A one-dimensional mixture of three Bose gases and one Fermi gas with contact repulsion

Spinless particles fill an infinite line, with ħ = 1, total density 1 and pair potentials λc δ(x − x′). We bound the ground-state energy per particle, E, at λ = 0.05, 0.1, 1 and 10.

Species | Density | Mass | c with A | c with B | c with C | c with D
A (boson) | 0.3 | 1 | 6 | 2 | 4 | 5
B (boson) | 0.2 | 1 | 2 | 2 | 2 | 1
C (boson) | 0.1 | 1 | 4 | 2 | 8 | 1
D (fermion) | 0.4 | 1 | 5 | 1 | 1 | –

Bounds on E and e(γ) are rounded outwards (lower ones down, upper ones up). Gaps come from the printed numbers.

A Lieb–Liniger gas of density n, inverse mass μ and coupling g has the energy density μn³e(γ)/2, with γ = g/(μn). Here e rises from γ at weak coupling to π²/3, and is enclosed from its integral equation, at the unrounded γ. The lowest state of any symmetry is bosonic, so this is a lower bound for any set of species that share μ and g. Split H into such pieces, where the μ's of those that hold a species add to at most its 1/mass, and the g's of those that hold a pair to at most its λc. The pieces' energies add to a lower bound. Like fermions never meet, so their coupling counts as ∞.

λ | Piece | n | μ | g | γ | e(γ) ≥ | Energy
0.05 | ABCD | 1 | 0.037 | 0.05 | 1.35 | 0.80009 | 0.01480
0.05 | ABC | 0.6 | 0.68 | 0.05 | 0.123 | 0.10531 | 0.00773
0.05 | AD | 0.7 | 0.087 | 0.2 | 3.28 | 1.4239 | 0.02125
0.05 | C | 0.1 | 0.283 | 0.3 | 10.6 | 2.3515 | 0.00033
0.05 | D | 0.4 | 0.876 | ∞ | ∞ | 3.2898 | 0.09222
So E ≥ 0.1363. Unused coupling: AC 0.1.
0.1 | ABCD | 1 | 0.074 | 0.1 | 1.35 | 0.8000 | 0.0296
0.1 | ABC | 0.6 | 0.75 | 0.1 | 0.222 | 0.1809 | 0.0147
0.1 | AD | 0.7 | 0.174 | 0.4 | 3.28 | 1.423 | 0.0425
0.1 | C | 0.1 | 0.176 | 0.6 | 34.1 | 2.936 | 0.0003
0.1 | D | 0.4 | 0.752 | ∞ | ∞ | 3.289 | 0.0791
So E ≥ 0.166. Unused coupling: AC 0.2.
1 | ABCD | 1 | 0.33 | 1 | 3.03 | 1.359 | 0.2242
1 | ABC | 0.6 | 0.091 | 0.53 | 9.71 | 2.289 | 0.0225
1 | AD | 0.7 | 0.579 | 4 | 9.87 | 2.301 | 0.2285
1 | BC | 0.3 | 0.579 | 0.467 | 2.69 | 1.266 | 0.0099
1 | D | 0.4 | 0.091 | ∞ | ∞ | 3.289 | 0.0096
So E ≥ 0.494. Unused coupling: AA 0.47, AB 0.47, AC 2.47, BB 0.003, BC 0.003, CC 6.003.
10 | ABCD | 1 | 1 | 10 | 10.0 | 2.310 | 1.1550
So E ≥ 1.155. Unused coupling: AA 50, AB 10, AC 30, AD 40, BB 10, BC 10, CC 70.

From above, a group of species shares one Lieb–Liniger wavefunction, with μ averaged over its particles and g over its pairs. Groups that overlap are independent, and add the mean field λc n n′ for each two of their species. Separate domains divide the line; n is then the density inside one, and its energy is weighted by its share.

λ | Group | Domain (share) | n | μ | g | γ | e(γ) ≤ | Energy
0.05 | AC | 1 (1) | 0.4 | 1 | 0.26875 | 0.672 | 0.4670 | 0.01494
0.05 | B | 1 (1) | 0.2 | 1 | 0.1 | 0.500 | 0.3660 | 0.00146
0.05 | D | 1 (1) | 0.4 | 1 | ∞ | ∞ | 3.290 | 0.10528
Mean field adds 0.04400, so E ≤ 0.1657.
0.1 | AC | 1 (1) | 0.4 | 1 | 0.5375 | 1.34 | 0.7969 | 0.0255
0.1 | B | 1 (1) | 0.2 | 1 | 0.2 | 1.00 | 0.6393 | 0.0026
0.1 | D | 1 (1) | 0.4 | 1 | ∞ | ∞ | 3.290 | 0.1053
Mean field adds 0.0880, so E ≤ 0.222.
1 | A | 1 (0.34) | 15/17 | 1 | 6 | 6.80 | 2.020 | 0.2359
1 | BC | 2 (0.66) | 5/11 | 1 | 8/3 | 5.87 | 1.901 | 0.0589
1 | D | 2 (0.66) | 20/33 | 1 | ∞ | ∞ | 3.290 | 0.2417
Mean field adds 0.1818, so E ≤ 0.719.
10 | AC | 1 (0.4) | 1 | 1 | 53.75 | 53.8 | 3.059 | 0.6118
10 | B | 2 (0.19) | 20/19 | 1 | 20 | 19.0 | 2.700 | 0.2992
10 | D | 3 (0.41) | 40/41 | 1 | ∞ | ∞ | 3.290 | 0.6263
So E ≤ 1.538.

Method | λ = 0.05 | λ = 0.1 | λ = 1 | λ = 10
E ≥, pieces of one species (0.04 s per λ) | 0.1161 | 0.123 | 0.152 | 0.163
E ≥, pieces of up to two species (0.09 s) | 0.1286 | 0.150 | 0.387 | 0.575
E ≥, pieces of up to three species (0.1 s) | 0.1353 | 0.164 | 0.473 | 0.907
E ≥, pieces of up to four species (0.2 s) | 0.1363 | 0.166 | 0.494 | 1.155
E ≤, all independent | 0.1662 | 0.224 | 1.153 | 10.164
E ≤, one group | 1.6450 | 1.645 | 1.645 | 1.645
E ≤, all apart | 0.3316 | 0.435 | 1.051 | 1.545
E ≤, best grouping | 0.1657 | 0.222 | 0.719 | 1.538
best gap/upper bound | 18% | 25% | 31% | 25%